Pairing of 58 active nucleons in orbits of a spherical Nilsson potential: quasi-spin bounds

Above a frozen core, the model keeps five levels (0j15/2, 0i11/2, 1g9/2, 0k17/2, 1g7/2) at ε = 0, 0.4, 1.5, 5.5, 5.8 MeV, with room for Ω = 8, 6, 5, 9, 4 time-reversed pairs. All 58 nucleons are paired (seniority 0). With p_j pairs in level j, and S₊ = Σ S_j₊ creating a pair in any state,
H = 0.8 p₂ + 3 p₃ + 11 p₄ + 11.6 p₅ − G S₊S₋, G = 1 MeV.
Bound the lowest energy E in this sector.

Bounds are rounded outwards (lower ones down, upper ones up), and the terms that go into them to the safe side. Gaps come from the printed numbers, unless stated otherwise.

The levels are quasi-spins 4, 3, 5/2, 9/2, 2, with S_j₊S_j₋ = p_j(Ω_j − p_j + 1). The Fermi sea p = (8, 6, 5, 9, 1) gives E ≤ 130.4 − 1·(8·1 + 6·1 + 5·1 + 9·1 + 1·4) = 98.4. The total quasi-spin is ≤ 16, so its Casimir gives S₊S₋ ≤ 29·4 = 116 and E ≥ 130.4 − 1·116 = 14.4. The state φ that attains 116 fills each level to 29/32, and has energy (29/32)·165.2 − 116 ≤ 33.8.

Cauchy–Schwarz. Here the hole ordering S₊S₋ = S₋S₊ + 26 does better. With weights w = 0.22, 0.17, 0.15, 0.3, 0.16 of sum 1, S₋S₊ ≤ Σ S_j₋S_j₊/w_j, so H ≥ Σ f_j(p_j) − 26 with convex f_j:
f₁ = −(1/0.22)(p + 1)(8 − p), increments −27.3, −18.2, −9.1, 0, 9.1, 18.2, 27.3, 36.4
f₂ = 0.8 p − (1/0.17)(p + 1)(6 − p), increments −22.7, −11.0, 0.8, 12.6, 24.3, 36.1
f₃ = 3 p − (1/0.15)(p + 1)(5 − p), increments −17.0, −3.7, 9.7, 23.0, 36.3
f₄ = 11 p − (1/0.3)(p + 1)(9 − p), increments −12.3, −5.7, 1.0, 7.7, …, 41.0
f₅ = 11.6 p − (1/0.16)(p + 1)(4 − p), increments −0.9, 11.6, 24.1, 36.6
The 29 smallest increments end at 36.3 (next: 36.4) and give p = (7, 6, 5, 8, 3), so E ≥ −36.37 + 4.8 + 15 + 58 + 9.8 − 26 ≥ 25.2.

Schur complement. The state φ draws 29 of 32 places without replacement, so its energy variance is (29·3/31)·[1676.08/32 − (165.2/32)²] ≤ 72.2. Orthogonal to φ the quasi-spin is ≤ 15, so S₊S₋ ≤ 28·3 and H ≥ 130.4 − 1·84 = 46.4. With φ's energy rounded down, the lower root of (33.71 − E)(46.4 − E) = 72.2 gives E ≥ 29.45.

Two-level pieces. Write H as a sum of four pieces, each with one step of the spectrum and a share of G, so that E is at least the sum of their minima. With q pairs above level k, a piece is tridiagonal in q, for two quasi-spins that Perron–Frobenius makes maximal.
k | piece | quasi-spins | q | lowest ≥
1 | 0.8 q − 0.05 S₊S₋ | 4, 12 | 21 to 24 | 11.431
2 | 2.2 q − 0.18 S₊S₋ | 7, 9 | 15 to 18 | 14.463
3 | 8 q − 0.72 S₊S₋ | 19/2, 13/2 | 10 to 13 | 8.783
4 | 0.6 q − 0.05 S₊S₋ | 14, 2 | 1 to 4 | −3.714
Piece 1 has diagonal (12.2, 13.6, 15.2, 17) and off-diagonal −0.05·(√528, √644, √432). Shifted by −11.431, its pivots are 0.769, 0.452, 0.211, 0.45 > 0.
Piece 2 has diagonal (19.68, 21.88, 24.8, 28.44) and off-diagonal −0.18·(√672, √884, √648). Shifted by −14.463, its pivots are 5.22, 3.24, 1.51, 0.043 > 0.
Piece 3 has diagonal (37.52, 38.32, 42, 48.56) and off-diagonal −0.72·(√627, √864, √663). Shifted by −8.783, its pivots are 28.7, 18.2, 8.64, 0.0094 > 0.
Summing all four, E ≥ 30.963.

Barta. No off-diagonal element of H is positive, so E is at least the least local energy Hψ/ψ of any ψ > 0. With the amplitude Π x_j^p_j on each placement of the 29 pairs, Hψ/ψ = Σ 2ε_j p_j − G[29 + (Σ p_j/x_j)(Σ (Ω_j − p_j) x_j)]. For x = 1, 0.9789, 0.921, 0.7104, 0.6946, the five lowest of the 35 fillings p and the highest are
(5, 6, 5, 9, 4): 165.2 − 1·(29 + 34.9859·3) ≥ 31.242
(8, 6, 5, 6, 4): 132.2 − 1·(29 + 33.7629·2.1312) ≥ 31.244
(6, 5, 5, 9, 4): 164.4 − 1·(29 + 34.9643·2.9789) ≥ 31.244
(8, 6, 5, 9, 1): 130.4 − 1·(29 + 33.66681·2.0838) ≥ 31.245
(8, 6, 2, 9, 4): 156.2 − 1·(29 + 34.72852·2.763) ≥ 31.245
(7, 6, 5, 9, 2): 142 − 1·(29 + 34.1065·2.3892) ≥ 31.512
So E ≥ 31.242.

The projected BCS state (S₁₊ + 0.98 S₂₊ + 0.92 S₃₊ + 0.71 S₄₊ + 0.69 S₅₊)²⁹|0⟩/29! has a squared norm of about 0.551, the t²⁹ coefficient of (1 + t)⁸ (1 + 0.9604 t)⁶ (1 + 0.8464 t)⁵ (1 + 0.5041 t)⁹ (1 + 0.4761 t)⁴. It has ⟨p⟩ ≈ 7.47, 5.59, 4.61, 7.87, 3.47 and, from unrounded values, Σ 2ε_j⟨p_j⟩ ≤ 145.0606 and ⟨S₊S₋⟩ ≥ 113.655, so E ≤ 145.0606 − 1·113.655 ≤ 31.406. Barta's least and greatest local energies Hψ/ψ for a converged ψ > 0 (35 components, 20 ms) give 31.404 ≤ E ≤ 31.405, with ⟨p⟩ ≈ 7.47, 5.58, 4.61, 7.86, 3.47. That upper bound is a gain of 66.995 MeV on the sea, of which this projected state misses 0.0015%.

The column G = 1 gives the gap from each lower bound above to 31.405, as a share of that gain. The other two use their own gains, and retuned, unrounded bounds.
method | G = 0.25 | G = 1 | G = 4 | time
Casimir | 113% | 25% | 5.9% | <1 ms
Cauchy–Schwarz | 11% | 9.3% | 7.6% | 50 ms
Schur | 78% | 2.9% | 0.029% | <1 ms
two-level pieces | 9.6% | 0.66% | 0.036% | 70 ms
Barta | 2.7% | 0.24% | 0.013% | 40 ms